Casimir inequalities for a spin-½ Heisenberg strip with four sites, one triangle and one pentagon per cell

Each cell n ∈ ℤ has spins aₙ, bₙ, cₙ and dₙ of length ½ (ħ = 1), and

H = Σₙ [aₙ·bₙ + aₙ·cₙ + aₙ·dₙ + bₙ·aₙ₊₁ + cₙ·dₙ + dₙ·bₙ₊₁].

Bound the ground-state energy per cell, e, in exact rationals by adding angular momenta.

Bounds and percentage ranges are rounded outwards (lower ends down, upper ends up), but a fraction's decimal after ≈ is rounded to the nearest. The gap and percentages come from the printed bounds.

Averaged over n, let x = ⟨aₙ·bₙ⟩, y = ⟨aₙ·cₙ⟩, z = ⟨aₙ·dₙ⟩, u = ⟨bₙ·aₙ₊₁⟩, v = ⟨cₙ·dₙ⟩ and w = ⟨dₙ·bₙ₊₁⟩, so that e = x + y + z + u + v + w. A block here is two groups of spins, with one coupling inside each and one between them. The pairs in a group of total length A add up to [A(A + 1) − Σs(s + 1)]/2, and groups of lengths A ≥ B have a scalar product in [−B(A + 1), AB]. A block's lowest level is a linear inequality on the means, and a linear program combines these.

Single bonds give x ≥ −3/4, y ≥ −3/4, z ≥ −3/4, u ≥ −3/4, v ≥ −3/4 and w ≥ −3/4, so e ≥ −3/4 − 3/4 − 3/4 − 3/4 − 3/4 − 3/4 = −9/2 = −4.5.

Blocks of three spins:
- b₁·(a₁ + a₂) ≥ −½×(1 + 1), so x + u ≥ −1 (the last optimum had −3/2).
- b₂·(d₁ + a₂) ≥ −½×(1 + 1), so x + w ≥ −1 (was −3/2).
- (a₁ + c₁ + d₁)² ≥ 3/4 (spin ½ or more) puts its three pairs' sum at or above (3/4 − 3×3/4)/2, so y + z + v ≥ −3/4 (was −9/4).
- b₂·(d₁ + a₃) ≥ −½×(1 + 1), so u + w ≥ −1 (was −3/2).
Then e = (1/2)(x + u) + (1/2)(x + w) + (y + z + v) + (1/2)(u + w) ≥ −1/2 − 1/2 − 3/4 − 1/2 = −9/4 = −2.25. An optimal point is x = −1/2, y = 1/4, z = −1/2, u = −1/2, v = −1/2, w = −1/2.

Blocks of four spins:
- b₂·(d₁ + a₂ + a₃) ≥ −½×(3/2 + 1), so x + u + w ≥ −5/4 (was −3/2).
Then e = (x + u + w) + (y + z + v) ≥ −5/4 − 3/4 = −2. An optimal point is x = −3/4, y = −1/4, z = 1/4, u = −1/4, v = −3/4, w = −1/4. Such blocks of five or six gain nothing in x, y, z, u, v and w alone.

All two-group blocks of up to six among seven consecutive spins (ordered a₁, b₁, c₁, d₁, a₂, …), with 24 unknowns, stay at −2.

From above, take products of blocks in which two groups at full length are coupled to their least total spin. The projection theorem gives the moments, and a bond between blocks has their product. Periods of 1 and 2 cells were searched.
- Single spins, repeated every cell: point a₁, d₁ up and b₁, c₁ down. Then x = −1/4, y = −1/4, z = 1/4, u = −1/4, v = −1/4 and w = −1/4, so e ≤ −1.
- Pairs, repeated every cell: couple a₁ with b₁ to a singlet, so that ⟨a₁·b₁⟩ = −3/4; likewise c₁ with d₁. Then x = −3/4, y = 0, z = 0, u = 0, v = −3/4 and w = 0, so e ≤ −3/2 = −1.5.
- Up to five spins, repeated every two cells: couple a₁ + a₂ (spin 1) with b₁ to total spin ½, pointing up, so that, for example, ⟨a₁·b₁⟩ = −1/2, ⟨aᶻ₁⟩ = 1/3 and ⟨bᶻ₁⟩ = −1/6; likewise c₁ + b₂ with d₁, pointing down; couple c₂ with d₂ to a singlet, so that ⟨c₂·d₂⟩ = −3/4. Then x = (−1/2 − 1/9)/2 = −11/36, y = (−1/9 + 0)/2 = −1/18, z = (1/18 + 0)/2 = 1/36, u = (−1/2 − 1/9)/2 = −11/36, v = (−1/2 − 3/4)/2 = −5/8 and w = (−1/2 + 0)/2 = −1/4, so e ≤ −109/72 ≈ −1.5139.

Numerically, locally translation-invariant density matrices on 11 spins certify e ≥ −1.852 (1 s for the best cluster tried), and a matrix-product state of bond dimension 32 certifies e ≤ −1.823 (1 s). The gap between the rational bounds −2 and −109/72 is 0.486, about 27% of |e| ≈ 1.823. By the numerical bounds, the rational lower bound's own error is 30 to 37% of that gap.

The matrix-product state has x = −0.403, y = −0.275, z = 0.118, u = −0.335, v = −0.548 and w = −0.381 (uncertified). Its excess over −2 is the sum of each inequality's slack times its multiplier:

inequality | slack | multiplier | product
x + u + w ≥ −5/4 | 0.131 | 1 | 0.131
y + z + v ≥ −3/4 | 0.045 | 1 | 0.045

These products, from the rounded means, add up to 0.176.

With coupling J on the w bonds, e = x + y + z + u + v + Jw. The inequalities above give:

J | optimal x, y, z, u, v, w | e ≥
0 to 1 | −3/4, −1/4, 1/4, −1/4, −3/4, −1/4 | −7/4 − (1/4)J
1 to 4 | −1/4, −3/4, 1/4, −1/4, −1/4, −3/4 | −5/4 − (3/4)J